Temple and Schur bounds for V₄ as a square

All 4 sites are V⁴⁺ (s = 1/2). H = Σ J Sᵢ·Sⱼ over 4 bonds (model values, cm⁻¹):
J = 130 on 1–4
J = 120 on 1–2, 2–3
J = 100 on 3–4
Bound E(S), the lowest energy of total spin S, and find the ground state's spin.

Bounds are rounded outwards (lower ones down, upper ones up), and the terms of Schur's sum are rounded up. Errors and differences come from the printed numbers.

With S(…) summing spins, H is H₀ = 120 S(1,3)·S(2,4) plus V = 10 S₁·S₄ − 20 S₃·S₄. If S(1,3) and S(2,4) have spins a and b, H₀ has Kambe's levels ε = −60 a(a+1) − 60 b(b+1) + 60 S(S+1). Piece by piece,
  10 S₁·S₄ ≥ −10×(1/2)×(1/2 + 1) = −7.5
  −20 S₃·S₄ ≥ −20×(1/2)×(1/2) = −5
So V ≥ −7.5 − 5 = −12.5.

By Weyl, a sector's nth level is at least its nth ε − 12.5; ρ is this bound for n = 2. Its first Kambe state has ⟨H⟩ = η ≥ E, where each bond of V adds J × projection factors × the dot product of the groups it joins. V's squared elements w to other states follow from 6j symbols, and only nonzero ones are listed. Temple gives E ≥ η − Σw/(ρ − η) if η < ρ. The Schur complement gives E ≥ L if L < ρ and Σ w/(ε − 12.5 − L) ≤ η − L.

S = 1, 3 multiplets: (a, b) = (1, 1) at ε = −120, (0, 1) at 0, (1, 0) at 0.
  η = −120 + 10×(1/2)×(1/2)×(−1) − 20×(1/2)×(1/2)×(−1) = −117.5, and ρ = −12.5.
  To (0, 1) at 0: w = (10 + 20)²×1/8 = 112.5
  To (1, 0) at 0: w = (10 − 20)²×1/8 = 12.5
  Temple: E ≥ −117.5 − 125/105 ≥ −118.70.
  Schur: L = −118.68 works, as 112.5/106.18 + 12.5/106.18 ≤ 1.06 + 0.118 = 1.178 ≤ 1.18.

S = 0, 2 multiplets: (a, b) = (1, 1) at ε = −240, (0, 0) at 0.
  η = −240 + 10×(1/2)×(1/2)×(−2) − 20×(1/2)×(1/2)×(−2) = −235, and ρ = −12.5.
  To (0, 0) at 0: w = (10 + 20)²×3/16 = 168.75
  Temple: E ≥ −235 − 168.75/222.5 ≥ −235.76.
  Schur: L = −235.76 works, as 168.75/223.26 ≤ 0.756 ≤ 0.76.

Diagonalization certifies −118.519 ≤ E(1) ≤ −118.518. Errors from that upper end, relative to η − E ≈ −117.5 + 118.518 = 1.018, with Schur and Ritz keeping the lowest Kambe states exactly:
  Weyl: ≥ −132.5 (1373%)
  Temple: ≥ −118.70 (18%)
  1 state: ≥ −118.68 (16%), ≤ −117.5 (100%)
With the true second level, about −7.3, in place of ρ, Temple's formula would give −117.5 − 125/110.2 ≈ −118.63, an error of 11%.

For other spins Weyl gives E(2) ≥ 107.5 from (1, 1). So S = 0 is lowest, by between −118.519 + 235 = 116.481 and −118.518 + 235.76 = 117.242 cm⁻¹.